Magnetization steps of spins 1/2 on a tetrahedron with a bridging site beside each edge

All 10 sites have spin s = 1/2. H = Σ J Sᵢ·Sⱼ over 18 bonds:
J = 1 on 1–2, 1–3, 1–4, 1–5, 1–6, 1–7, 2–3, 2–4, 2–5, 2–8, 2–9, 3–4, 3–6, 3–8, 3–10, 4–7, 4–9, 4–10
Bound the lowest energy E(S) of each total spin. With M the total Sᶻ, which M are provably the ground state's in H − hM?

Bounds on E(S) are rounded outwards (lower ones down, upper ones up), and the largest ε is rounded up. Gaps, steps and percentages come from the printed numbers.

The polarized state has E(5) = 18×0.25 = 4.5. A magnon Σ uᵢS⁻ᵢ lowers this by ε if εuᵢ = Σⱼ J sⱼ(uᵢ − uⱼ). Here Σⱼ J sⱼ is 3 on {1,2,3,4} and 1 on {5…10}, which leads to ε(ε − 1)²(ε − 5/2)(ε² − (9/2)ε + 3)³ = 0. The largest ε is the top root of ε² − (9/2)ε + 3, just under 3.6862 (3-fold). Magnons are bosons whose hard cores and SᶻSᶻ repulsion (J > 0) only raise the energy, so E(5 − k) ≥ 4.5 − 3.6862k, and ε is the saturation field.

For S = 3, split H − 3.2M into solvable pieces and their symmetry images, whose minima add up to a lower bound. S(A) sums the spins on the sites A, and a ⊗ b → c gives the sizes of two spins and of their sum. M′ is a piece's own M:
  0.4 S₁·S(5,6) − 0.6M′ is least at 1/2 ⊗ 1 → 1/2: 0.4×(−1) − 0.6×(1/2) = −0.7 [12 images]
  0.2 S₁·S(5,6,7) − 0.4M′ is least at 1/2 ⊗ 3/2 → 1: 0.2×(−1.25) − 0.4×1 = −0.65; likewise S₂·S(5,8,9), S₃·S(6,8,10) and S₄·S(7,9,10)
  0.5 S(1,2,3,4)² − M′ is least at spin 0: 0.5×0 − 1×0 = 0
Bonds in several pieces get their full J: 2×0.4 + 0.2 = 1 on 1–5 (and bonds equivalent by symmetry). The pieces' fields total 1 + 3×0.6 + 0.4 = 3.2 on 1, 2, 3, 4; 4×0.6 + 2×0.4 = 3.2 on 5…10. Subtract the squares' s(s+1) terms, 1.5. The sum is −12×0.7 − 4×0.65 − 1.5 = −12.5, so at M = S, E(S) ≥ −12.5 + 3.2S.

A moment bound minimizes ⟨H⟩ requiring only ⟨O†O⟩ ≥ 0 for spin polynomials O of a given degree (at degree 3, scalars and vectors on connected sites), and that S² acts as S(S+1) in the moments used. From degree 2 it also uses two facts about a sector's lowest state: ⟨[H, Sᵢ·Sⱼ×Sₖ]⟩ = 0, and ⟨[O, [H, O]]⟩ ≥ 0 for O = Σ c Sᵢ·Sⱼ. At S = 3 the sizes are 5 (<0.1 s), 42 (<0.1 s) and 131 (0.2 s) moments. Certified bounds on E(S), with the pieces retuned for each S:
S | multiplets | magnons ≥ | pieces ≥ | degree 1 ≥ | degree 2 ≥ | degree 3 ≥ | trial ≤
4 | 9 | 0.813 | 0.500 | −4.222 | 0.786 | 0.813 | 0.814
3 | 35 | −2.873 | −2.900 | −5.783 | −2.028 | −1.952 | −1.945
2 | 75 | −6.559 | −4.500 | −6.447 | −3.661 | −3.494 | −3.439
1 | 90 | −10.245 | −4.500 | −6.644 | −4.155 | −4.004 | −3.984
0 | 42 | −13.931 | −4.500 | −6.697 | −4.016 | −3.872 | −3.851

Relative to the spectrum's width, about 4.5 + 3.984 = 8.484, the worst gaps to the trial energies are 119% for magnons (at S = 0), 13% for pieces (at S = 2), 59% for degree 1 (at S = 4), 2.6% for degree 2 (at S = 2) and 0.65% for degree 3 (at S = 2).

M = S is lowest wherever its trial energy − hS is below the lower bound − hS′ of every other spin S′. That proves these steps below saturation:
  M = 1 between h = 0 and −3.494 + 3.984 = 0.49
  M = 2 between h = −3.439 + 4.004 = 0.565 and −1.952 + 3.439 = 1.487
  M = 3 between h = −1.945 + 3.494 = 1.549 and 0.813 + 1.945 = 2.758
  M = 4 between h = 0.814 + 1.952 = 2.766 and 4.5 − 0.814 = 3.686
The widest of these, at 3/5 of the full M, spans 33% of the saturation field. With the upper and lower bounds swapped, the same test shows that S = 0 is never lowest at any h ≥ 0.